Anticommutation bounds for the Γ model on a 7-site fragment of the kagome lattice

With Pauli matrices X, Y, Z on 7 sites, H is the sum of
−YᵢZⱼ − ZᵢYⱼ on i–j = 1–5, 2–3, 4–6
−XᵢZⱼ − ZᵢXⱼ on i–j = 2–5, 3–4
−XᵢYⱼ − YᵢXⱼ on i–j = 1–2, 3–6, 5–7
Bound its lowest eigenvalue E₀.

Bounds, including those on the stars' eigenvalues, are rounded outwards (lower ones down, upper ones up). Percentages come from the printed bounds.

The 16 terms alone give E₀ ≥ −16×1 = −16. If strings P anticommute in pairs, (Σ cP)² = Σ c². Split H into such groups, and add up their minima:
  −Y₁Z₅ − Y₅X₇ ≥ −√2
  −Z₁Y₅ − Z₂X₅ − Y₁X₂ ≥ −√3
  −Y₂Z₃ − X₃Z₄ − Y₃X₆ ≥ −√3
  −Z₂Y₃ − X₂Z₅ − X₁Y₂ ≥ −√3
  −Y₄Z₆ − Z₃X₄ − X₃Y₆ ≥ −√3
  −Z₄Y₆ ≥ −1
  −X₅Y₇ ≥ −1
So E₀ ≥ −√2 − 4×√3 − 2×1 ≥ −10.343.

Halving some terms between two groups does better:
  −Y₁Z₅ − 0.5Z₂X₅ − Y₅X₇ ≥ −1.5
  −0.5Z₁Y₅ − 0.5X₂Z₅ − X₁Y₂ ≥ −√1.5
  −0.5Z₁Y₅ − 0.5X₂Z₅ − X₅Y₇ ≥ −√1.5
  −Y₂Z₃ − 0.5Z₂X₅ − Y₁X₂ ≥ −1.5
  −Z₂Y₃ − 0.5Z₃X₄ − X₃Y₆ ≥ −1.5
  −Y₄Z₆ − X₃Z₄ − 0.5Y₃X₆ ≥ −1.5
  −Z₄Y₆ − 0.5Z₃X₄ − 0.5Y₃X₆ ≥ −√1.5
So E₀ ≥ −4×1.5 − 3×√1.5 ≥ −9.675.

Or split H into stars, each with half of each of one site's bonds. Their lowest eigenvalues are at least −1.367 for {1,4,6}, −1.708 for {2,3,5} and −1 for {7}, so E₀ ≥ −10.225.

From above, take a stabilizer state with Z₄Y₆ = X₃Z₄ = X₁Y₂ = Y₁X₂ = X₅Y₇ = Y₅X₇ = +1. Then X₃Y₆ = Z₄Y₆·X₃Z₄ = +1. The other 9 terms average 0, as each anticommutes with one of these (Y₁Z₅ with X₁Y₂, Z₁Y₅ with X₁Y₂, Y₂Z₃ with X₃Z₄, Z₂Y₃ with X₃Z₄, Y₄Z₆ with X₃Z₄, X₂Z₅ with X₁Y₂, Z₂X₅ with X₁Y₂, Z₃X₄ with Z₄Y₆, …). So E₀ ≤ −7×1 = −7.

Diagonalization certifies −8.92701 ≤ E₀ ≤ −8.92700. Relative to that upper bound, the groups are 8.4% off, the stars 15% and the stabilizer state 22%. A moment bound minimizes ⟨H⟩ requiring only ⟨O†O⟩ ≥ 0, for O in the span of 1 and:
  the 21 single Paulis (105 moments after symmetry): no gain over −16
  the 16 terms, knowing only which anticommute (Lovász): E₀ ≥ −9.592, 7.4% off
  the terms, with their true products (94 moments): E₀ ≥ −9.534, 6.8% off
  + all strings on a site or bond (761 moments, 0.2 s): E₀ ≥ −9.117, 2.1% off
  + products of touching terms (1105 moments, 0.6 s): E₀ ≥ −8.981, 0.60% off
  + products of any two terms (1621 moments, 2 s): E₀ ≥ −8.9314, 0.049% off

Uncertified means of each type of term:
term | Lovász | last relaxation | a ground state
YZ | 0.599 | 0.493 | 0.492
ZY | 0.673 | 0.541 | 0.539
XZ | 0.547 | 0.597 | 0.597
ZX | 0.361 | 0.324 | 0.322
XY | 0.711 | 0.707 | 0.709
YX | 0.610 | 0.622 | 0.623